Two strictly correlated electrons in a harmonic dot

In the continuous plane, two electrons have the angle-averaged density ρ of oscillator orbitals of unit length. By radial nodes and angular momentum, the occupations are 3/2 in (0, 0) and 1/2 in (1, 1). Pairs at distance d repel with w = 1/d. V is the least mean repulsion of any plan, a joint distribution of the two positions with density ρ.

Bounds on the repulsion are rounded outwards (lower ones down, upper ones up). Gaps come from the printed numbers.

The distance is at most r₁ + r₂, with equality on opposite sides of the centre. Its mean is therefore at most ∫rρ ≈ 1.5·0.8862 + 0.5·1.828 ≈ 2.243, and as w is falling and convex, V ≥ w(∫rρ) ≥ 0.445. Placing the second electron at −r₁ gives V ≤ ∫ρ/(4r) ≤ 0.762. Convexity also makes it best to match small radii with large ones, since swapping partners brings two distances closer together whenever one pair has both larger radii. With N(r) the mean number within r, the optimal plan has N(r₁) = t and N(r₂) = 2 − t, for t uniform in (0, 1). The two radii meet at r = 0.940.

To bound its energy, cut t into K equal slices. Since w is convex, a pair's mean repulsion in a slice is at least w at its mean distance (Jensen), and at most the chord of w there, drawn across all distances that the positions' ranges allow (w at the least, if they are unbounded). For K = 5, with the chords from unrounded radii:
t | inner radius | outer radius | mean distance | repulsion ≥ | ≤
0 to 0.2 | 0 to 0.370 | 2.23 to ∞ | 0.245 + 2.60 | 0.351 | 0.448
0.2 to 0.4 | 0.370 to 0.534 | 1.73 to 2.23 | 0.456 + 1.98 | 0.410 | 0.419
0.4 to 0.6 | 0.534 to 0.671 | 1.32 to 1.73 | 0.6039 + 1.504 | 0.474 | 0.483
0.6 to 0.8 | 0.671 to 0.803 | 1.10 to 1.32 | 0.7370 + 1.202 | 0.515 | 0.520
0.8 to 1 | 0.803 to 0.940 | 0.940 to 1.10 | 0.870 + 1.02 | 0.529 | 0.534

Averaging over the slices, with the last upper bound standing for V in gap/V:
K | V ≥ | V ≤ | gap/V | time
1 | 0.445 | 1.065 | 136% | <0.01 s
2 | 0.454 | 0.607 | 33% | <0.01 s
5 | 0.4558 | 0.4808 | 5.5% | 0.02 s
20 | 0.45691 | 0.45949 | 0.56% | 0.06 s
100 | 0.456983 | 0.457243 | 0.057% | 0.3 s
500 | 0.456990 | 0.457023 | 0.0072% | 2 s

The dual certificate is the Kantorovich potential u, with u′(r) = w′(r + f), where f is the partner's radius, and u(∞) = 0. Then u(r₁) + u(r₂) − w(d) is greatest on the plan, where it equals 0.879, so V = ∫ρu − 0.879. Uncertified values:
r | N(r) | f | w(r + f) | u(r) | u(f)
0.082 | 0.010 | 3.172 | 0.307 | 0.873 | 0.314
0.18 | 0.048 | 2.77 | 0.339 | 0.863 | 0.356
0.32 | 0.151 | 2.37 | 0.372 | 0.845 | 0.407
0.46 | 0.303 | 1.975 | 0.411 | 0.824 | 0.466
0.57 | 0.450 | 1.602 | 0.460 | 0.803 | 0.537
0.67 | 0.598 | 1.325 | 0.501 | 0.779 | 0.601
0.77 | 0.750 | 1.146 | 0.522 | 0.753 | 0.648
0.87 | 0.901 | 1.015 | 0.531 | 0.725 | 0.684
0.98 | 1.054 | 0.901 | 0.532 | 0.694 | 0.717
1.2 | 1.302 | 0.736 | 0.517 | 0.634 | 0.762
1.7 | 1.589 | 0.542 | 0.446 | 0.517 | 0.809
2.4 | 1.860 | 0.308 | 0.369 | 0.402 | 0.846